An off-centre donor in a parabolic wire

The confinement has ω_x = 0.5 and ω_y = 0.5. In effective atomic units and without spin, H = ½p² + 0.125(x − 2)² + 0.125y² − 1/r. Enclose E, the lowest level with even parity under y → −y and even parity under z → −z, in the 3D continuum.

Bounds, including intermediate ones, are rounded outwards (lower ones down, upper ones up). Gaps and percentages come from the printed numbers.

Expanded, H = H₀ − 1/r with H₀ = ½p² + 0.125ρ² − ½x + 0.5, where ρ² = x² + y². Its normal modes have Ω = 0.5 along x; Ω = 0.5 along y, and motion along z is free. So its spectrum in the sector starts at E₀ = 0.5.

Dropping the harmonic terms leaves the Coulomb level n = 1, so E ≥ −1/2. Giving 0.43p² to the attraction puts its level n = 1 at −0.5/0.86. Then H₀ − 0.43p² starts at 0.5·√0.14 ≥ 0.1870. Together, E ≥ −0.3944. From above, the trial function e^(−λr) with nℓ, abs(m) = 1s, 0 has ⟨H⟩ = 0.5λ² − λ + 0.5 + 0.25/λ², and λ = 1.3 gives E ≤ 0.1930.

To prove E ≥ ε, show that H − ε has no negative eigenvalue. For a share t of the kinetic energy, write H − ε = [t(p² + λ²)/2 − 1/r] + W. The bracket is diagonal in the Sturmians, which are Coulomb functions with the common exponent λ and ⟨1/r⟩ = 1. Its entries are tλn − 1, with n = radial nodes + ℓ + 1, so only the first few are negative. If W ≥ 0, then W ≥ WP(PWP)⁻¹PW for any projector P (Aronszajn), and with P on a few Sturmians that leaves a finite matrix. For one function φ, with w = ⟨s, Wφ⟩ on each Sturmian s, the determinant changes sign, so that one negative eigenvalue is lifted, if ⟨φ, Wφ⟩ + Σw²/(tλn − 1) < 0. Sturmians left out of a table have w = 0.

Take t = 0.44, λ = 1.5 and ε = −0.13. Then H₀ − 0.22p² starts at 0.5·√0.56 ≥ 0.37416. That is at least ε + tλ²/2 = 0.365, so W ≥ 0. For the single Sturmian φ with nℓ, abs(m) = 1s, 0,
  Wφ = [0.84/r − 0.495 + 0.125ρ² − ½x]φ.
The table has each operator's element between s and φ at λ = 1. By scaling, w is their sum with the weights −0.495/1.5 = −0.33, 0.125/1.5³ ≈ 0.037037 and −0.5/1.5² ≈ −0.22222, plus 0.84 for s = φ.
s (nℓ, abs(m)) | overlap | ρ² | x | w | tλn − 1 | w²/(tλn − 1)
1s, 0 | 1 | 2 | 0 | 0.5841 | −0.34 | −1.003
2s, 0 | −√2/2 | −3√2 | 0 | 0.07621 | 0.32 | 0.01815
2p, 1 | 0 | 0 | −√2 | 0.3143 | 0.32 | 0.3087
3s, 0 | 0 | 2√3 | 0 | 0.1283 | 0.98 | 0.01680
3p, 1 | 0 | 0 | √2/2 | −0.1571 | 0.98 | 0.02518
3d, 0 | 0 | −√6 | 0 | −0.09072 | 0.98 | 0.008398
4s, 0 | 0 | −1 | 0 | −0.03704 | 1.64 | 8.4e-4
4d, 0 | 0 | 1 | 0 | 0.03704 | 1.64 | 8.4e-4
The last column and ⟨φ, Wφ⟩ = 0.5841 add up to −0.040 < 0. That lifts the bracket's only negative entry, so E ≥ −0.13.

A mixture φ = Σ c·s does better, at t = 0.37, λ = 1.5 and ε = −0.037. Then H₀ − 0.185p² starts at 0.5·√0.63 ≥ 0.39686. That covers ε + tλ²/2 = 0.37925. With ⟨X⟩ for ⟨s, Xφ⟩ at λ = 1.5,
  w = ⟨s, Wφ⟩ = 0.945·n·c − 0.588⟨1⟩ + 0.125⟨ρ²⟩ − 0.5⟨x⟩.
s (nℓ, abs(m)) | c | ⟨1⟩ | ⟨ρ²⟩ | ⟨x⟩ | w | tλn − 1 | w²/(tλn − 1)
1s, 0 | 15 | 11.414 | 12.660 | 2.8284 | 7.632 | −0.445 | −130.9
2s, 0 | −3 | −11.071 | −31.301 | −7.1111 | 0.4827 | 0.11 | 2.118
2p, 1 | −4 | −6.00000 | −19.5556 | −14.7614 | 0.9043 | 0.11 | 7.434
3s, 0 | 0 | 2.449 | 32.81 | 7.621 | −1.149 | 0.665 | 1.985
3p, 1 | 1 | 4.667 | 35.56 | 12.05 | −1.489 | 0.665 | 3.334
3d, 2 | 1 | 2.0000 | 10.667 | 7.3333 | −0.6743 | 0.665 | 0.68
3d, 0 | 0 | 0 | −18.585 | −4.2339 | −0.2062 | 0.665 | 0.064
4s, 0 | 0 | 0 | −15.758 | −3.7712 | −0.08415 | 1.22 | 0.0058
4p, 1 | 0 | −1.054 | −30.36 | −3.373 | −1.489 | 1.22 | 1.817
4d, 2 | 0 | −0.8165 | −13.06 | −4.899 | 1.297 | 1.22 | 1.379
4d, 0 | 0 | 0 | 11.9869 | 2.82843 | 0.08415 | 1.22 | 0.0058
4f, 3 | 0 | 0 | 0 | −2.667 | 1.334 | 1.22 | 1.459
4f, 1 | 0 | 0 | 11.93 | 0.6885 | 1.147 | 1.22 | 1.078
5p, 1 | 0 | 0 | 12.72 | 0.2981 | 1.441 | 1.775 | 1.170
5d, 2 | 0 | 0 | 6.9830 | 1.0184 | 0.3637 | 1.775 | 0.075
5f, 3 | 0 | 0 | 0 | 0.9428 | −0.4714 | 1.775 | 0.13
5f, 1 | 0 | 0 | −7.141 | −0.2434 | −0.7709 | 1.775 | 0.33
5g, 2 | 0 | 0 | −3.360 | 0 | −0.4200 | 1.775 | 0.099
6p, 1 | 0 | 0 | −2.103 | 0 | −0.2629 | 2.33 | 0.030
6d, 2 | 0 | 0 | −1.425 | 0 | −0.1781 | 2.33 | 0.014
6f, 1 | 0 | 0 | 1.377 | 0 | 0.1721 | 2.33 | 0.013
6g, 2 | 0 | 0 | 1.062 | 0 | 0.1328 | 2.33 | 0.0076
Here Σ cw = 107.3 and the last column sums to −107.7. Their total is negative, so E ≥ −0.037.

Now P takes all Sturmians with n ≤ N. The upper bound is Rayleigh–Ritz's in the same shells, with its own λ, and both are checked in interval arithmetic.
N | functions | λ | t | lower | upper | gap/binding | seconds, given λ
1 | 1 | 1.5 | 0.44 | −0.13 | 0.20 | 0.64 | 0.04
2 | 3 | 1.3 | 0.477 | −0.042 | 0.027 | 0.13 | 0.04
3 | 7 | 1.3 | 0.465 | −0.029 | −0.003 | 0.050 | 0.05
5 | 22 | 1.5 | 0.369 | −0.0186 | −0.0156 | 0.0058 | 0.06
7 | 50 | 1.5 | 0.368 | −0.01729 | −0.01683 | 8.9e-4 | 0.08
10 | 125 | 2 | 0.228 | −0.017007 | −0.0169886 | 3.6e-5 | 0.2
14 | 308 | 2 | 0.228 | −0.01699453 | −0.01699414 | 7.5e-7 | 1
The binding energy obeys 0.51699414 ≤ E₀ − E ≤ 0.51699453, and relative gaps use its lower end. The earlier lower bounds fall short of the best upper one by 93% (free atom), 73% (shared kinetic energy), 22% (one-function projection) and 3.9% (mixture).

Perturbation theory from −1/2 adds 0.75 at first order, and −43/192 (ℓ = 0), −0.5625 (ℓ = 1) and −5/96 (ℓ = 2) at second order. Its total, −0.589, is below the best lower bound by 111% of the binding energy.

Keeping only the lowest angular momenta, at N = 10 and the same λ, with t searched afresh:
max ℓ | its weight in ψ at N = 14 (uncertified) | lower | upper
0 | 0.7611 | −0.16 | 0.18
1 | 0.2063 | −0.038 | 0.018
2 | 0.0252 | −0.0222 | −0.0087
3 | 0.0059 | −0.0186 | −0.0147
4 | 0.0011 | −0.01747 | −0.01642

The best Ritz function's moments (uncertified), with the first trial's in brackets, are ⟨1/r⟩ ≈ 0.874 (1.30), ⟨x²⟩ ≈ 1.83 (0.592), ⟨y²⟩ ≈ 0.673 (0.592), ⟨z²⟩ ≈ 1.22 (0.592) and ⟨x⟩ ≈ 0.942 (0).

Other levels, bounded the same way:
sector | level | lower | upper | level − E ≥ | ≤
even in y, odd in z | 1 | 0.3082 | 0.3093 | 0.3251 | 0.3263
odd in y, even in z | 1 | 0.66844 | 0.66850 | 0.68543 | 0.68550
odd in y, odd in z | 1 | 0.8292 | 0.8332 | 0.8461 | 0.8502

Varying the offset, which leaves E₀ the same:
offset | binding at least | at most
0.2 | 0.82765 | 0.82768
1.2 | 0.70859 | 0.70865
2 | 0.51699 | 0.51700
2.6 | 0.36882 | 0.36884